Ground-state phase diagram of the Ising model on the stretched triangular lattice

The infinite stretched triangular lattice consists of the integer points (x, y) with x + y even, with metric R² = x² + 5y². Each site has a spin σ = ±1, and H = Σ J σᵢσⱼ + Σ Y σᵢσⱼσₖσₗ, counting each pair once, with couplings labelled by symmetry class. Y acts on every image of the rhombus (1,−1), (0,0), (2,0), (1,1) (1 per site).

class | R² | example | pairs per site
1 | 4 | (0,0) to (2,0) | 1
2 | 6 | (0,0) to (1,1) | 2
4 | 16 | (0,0) to (4,0) | 1

Bound the ground-state energy per site, E₀, for all real J₁, J₂, J₄ and Y.

With spatial averages C = ⟨σᵢσⱼ⟩ and U = ⟨σᵢσⱼσₖσₗ⟩, the energy per site is E = J₁C₁ + 2J₂C₂ + J₄C₄ + YU. An inequality that holds in every state of a small cluster can be averaged over all the cluster's symmetry images. That makes it a linear constraint on these moments in any configuration, periodic or not. Below, a, b, c, … are the values on a cluster's sites, in order, and brackets give the classes of their pairs.

On the straight row a (−2,0), b (0,0), c (2,0) [ab, bc in class 1; ac in 4], ⟨(a−b+c)²⟩ = 3 − 4C₁ + 2C₄ ≥ 1, as the sum is odd, so L₁ = 1 − 2C₁ + C₄ ≥ 0.
On the triangle a (0,0), b (2,0), c (1,1) [ab in 1; ac, bc in 2], (a+b−c)² ≥ 1 gives L₂ = 1 + C₁ − 2C₂ ≥ 0.
On the sites of L₂, (a+b+c)² ≥ 1 gives L₃ = 1 + C₁ + 2C₂ ≥ 0.
On the sites of L₁, (a+b+c)² ≥ 1 gives L₄ = 1 + 2C₁ + C₄ ≥ 0.
On the rhombus a (1,−1), b (0,0), c (2,0), d (1,1), add these lines, whose means follow the arrows:
  −(ab + ac + bd + cd) → −4C₂
  2abcd → 2U
Over 2⁴ states the least sum is −2, so L₅ = 1 − 2C₂ + U ≥ 0.
On the sites of L₅, add:
  ab + ac + bd + cd → 4C₂
  2abcd → 2U
Over 2⁴ states the least sum is −2, so L₆ = 1 + 2C₂ + U ≥ 0.

These, with the obvious 1 − C₄ ≥ 0 and 1 − U ≥ 0, enclose a polytope with 10 vertices. As E is linear, its least value at a vertex bounds E₀ from below.

vertex | k with Lₖ = 0 | C₁ | C₂ | C₄ | U | E
I | 1, 2, 5 | 1 | 1 | 1 | 1 | J₁ + 2J₂ + J₄ + Y
II | 1, 3, 6 | 1 | −1 | 1 | 1 | J₁ − 2J₂ + J₄ + Y
III | 2, 3, 4 | −1 | 0 | 1 | 1 | J₄ + Y − J₁
IV | 1, 5, 6 | 1 | 0 | 1 | −1 | J₁ + J₄ − Y
V | 1, 2, 4 | 0 | 1/2 | −1 | 1 | J₂ − J₄ + Y
VI | 1, 3, 4 | 0 | −1/2 | −1 | 1 | Y − J₂ − J₄
VII | 2, 3, 4, 5, 6 | −1 | 0 | 1 | −1 | J₄ − J₁ − Y
VIII | 1, 2, 4, 5 | 0 | 1/2 | −1 | 0 | J₂ − J₄
IX | 1, 4, 5, 6 | 0 | 0 | −1 | −1 | −J₄ − Y
X | 1, 3, 4, 6 | 0 | −1/2 | −1 | 0 | −J₂ − J₄

Periodic structures realize these:
I: σ = +1 everywhere.
II: σ = −1 only where x ≡ 0 mod 2 (2-site cell).
III: σ = −1 only where x − y ≡ 0 mod 4 (2-site cell).
IV: σ = −1 only where y ≡ 0, 1 mod 4 (4-site cell).
V: σ = −1 only where x − y ≡ 0, 2 mod 8 (4-site cell).
VI: σ = −1 only where 3x − y ≡ 0, 2 mod 8 (4-site cell).
VII: σ = −1 only where x ≡ 0, 1 mod 4 (4-site cell).
VIII: σ = −1 only where x ≡ 0, 1, 2, 3 mod 8 (8-site cell).
IX: σ = −1 only at (0,0), (5,1), (0,2), (1,3), with periods (2,2), (6,−2) (8-site cell).
X: σ = −1 only where x ≡ 0, 1, 3, 6 mod 8 (8-site cell).

As all 10 are realized, the bound is always exact. A realized vertex is a ground state wherever no adjacent vertex (in brackets) is lower, for example:
VIII: J₁ + J₂ + 2J₄ + Y ≥ 0 (I), Y ≥ 0 (V), 2J₄ ≥ J₁ + J₂ + Y (VII), J₂ + Y ≤ 0 (IX).
IX: J₁ + 2J₄ ≥ 0 (IV), 2J₄ ≥ J₁ (VII), J₂ + Y ≥ 0 (VIII), Y ≥ J₂ (X).
X: J₁ + 2J₄ + Y ≥ J₂ (II), Y ≥ 0 (VI), J₂ + 2J₄ ≥ J₁ + Y (VII), J₂ ≥ Y (IX).

The last table starts from the box in which each moment has its own range, and admits the Lₖ by cluster size. It counts the region's vertices and those that a structure realizes. The searches whose results were kept took 0.5 s.

inequalities | vertices | realized | relative volume
none | 16 | 2 | 5.65
up to 3 sites | 10 | 6 | 1.41
up to 4 sites | 10 | 10 | 1.00